Closed-form bounds for a C₂₂H₁₆ hydrocarbon with four hexagons in the Hubbard model

The molecule is C₂₂H₁₆, with the SMILES C=CC(=C)c1ccc2ccc3cc4ccccc4cc3c2c1. Its 22 carbons, numbered in that order, have one π orbital each, and the 25 bonds are 1–2–3–4, 5–6–…–22, 3–5, 5–22, 8–21, 11–20 and 13–18. The Hamiltonian is H = −t Σ hᵢⱼ + U Σ nᵢ↑nᵢ↓, where hᵢⱼ = Σσ (c†ᵢσ cⱼσ + h.c.) hops along a bond. Here t = 1 and U = 1, so energies are in units of t.

We bracket E₀, the lowest energy of this finite lattice model with 22 π electrons, from the bond graph and its spectrum. Working figures are rounded, while bounds come from interval arithmetic.

Bounds are rounded outwards (lower ones down, upper ones up), and working figures to the nearest. Gaps and percentages come from the printed bounds, and a percentage after “at least” is rounded down.

The graph is bipartite, with the 11 atoms 1, 3, 6, 8, 10, 12, 14, 16, 18, 20 and 22 on one sublattice and 11 on the other, so by Lieb's theorem the ground state has spin 0. Its adjacency matrix A has no zero eigenvalues, and the eigenvalues are ±x, where y = x² solves y¹¹ − 25y¹⁰ + 264y⁹ − … − 49 = 0. So x = 2.4996, 2.2371, 1.9773, 1.6385, 1.4670, 1.2588, 1.1632, 1, 0.7442, 0.5787 and 0.4177. Dropping the repulsion gives E₀ ≥ −2Σx ≥ −29.965.

At half filling the repulsion equals 0.5Σ(nᵢ − 1)². Give each atom all of its repulsion and half of each hop. Its d neighbours act as one orbital with hopping √d/2, so that star's lowest energy is 0.25 − √(0.0625 + d). With two of degree 1, 12 of degree 2 and eight of degree 3, E₀ ≥ −2×0.7808 − 12×1.1862 − 8×1.5000 = −27.7960.

Langer and Mattis's bound splits H − 5.5 by spin, into two copies of Tσ + 0.25Σsᵢ(nᵢσ − ½), where Tσ is one spin's hopping and sᵢ = 2nᵢ,−σ − 1 = ±1 is conserved. With s the diagonal matrix of those signs, each is at least −½tr√(A² + 0.0625 − 0.25(As + sA)). Changing sign on one sublattice reverses only the last term, so by concavity it can be dropped:
E₀ ≥ 5.5 − tr√(A² + 0.0625) ≈ 5.5 − 2(2.5121 + 2.2510 + 1.9930 + 1.6575 + 1.4881 + 1.2834 + 1.1898 + 1.0308 + 0.7851 + 0.6304 + 0.4868) = −25.1160, and the certified bound is E₀ ≥ −25.116.

Counting closed walks avoids the eigenvalues. From tr A² = 50, Jensen's inequality gives E₀ ≥ 5.5 − 22√(25/11 + 0.0625) ≥ −28.120. The graph has 25 bonds, 36 two-bond paths, 51 three-bond paths, eight three-armed stars and four 6-cycles, so tr A⁴ = 2×25 + 4×36 = 194 and tr A⁶ = 2×25 + 12×36 + 6×51 + 12×8 + 12×4 = 932. The Gauss rule with these moments of y = x² has nodes at the roots of 442y² − 2701y + 2241, 0.9901 and 5.1207, with weights 15.1687 and 6.8313. It can only overestimate √(y + 0.0625), whose fourth derivative is negative, so E₀ ≥ −25.616, which recovers 83% of the 3.004 that Jensen lost.

From above, the free determinant has double occupancy 1/4 on each atom, so E₀ ≤ 5.5 − 2Σx ≤ −24.464.

The free determinant Φ can also be mixed with Σ(nᵢ↑ − ½)(nᵢ↓ − ½)Φ. Φ's bond orders pᵢⱼ = (sign A)ᵢⱼ run from 0.376 on 3–5 to 0.906 on 1–2. Before rounding, they have Σp⁴ = 4.2674 over all pairs and Σp³ = 6.1117 over bonds. By Wick's theorem the new state has norm² v = (22 + 2×4.2674)/16 = 1.9084, and lies (29.9642 + 2×6.1117)/(4v) = 5.5266 above Φ. This two-state mixture has about −24.4642 + 2.7633 − √(2.7633² + v), and gives E₀ ≤ −24.790.

With the two-state mixture, −25.116 ≤ E₀ ≤ −24.790, a gap of 1.3% of that state's binding energy from separate atoms. A matrix-product state of bond dimension 200 reaches −24.847, so at least 17% of that gap is on the upper side. Redoing the closed-form constructions at other U gives:

U | E₀ ≥ | ≤ free determinant | ≤ two-state mixture | gap to the best of these
0.25 | −28.632 | −28.589 | −28.610 | 0.077%
0.5 | −27.381 | −27.214 | −27.299 | 0.30%
2 | −21.391 | −18.964 | −20.108 | 6.4%
3 | −18.491 | −13.464 | −15.682 | 18%
4 | −16.190 | −7.964 | −11.379 | 42%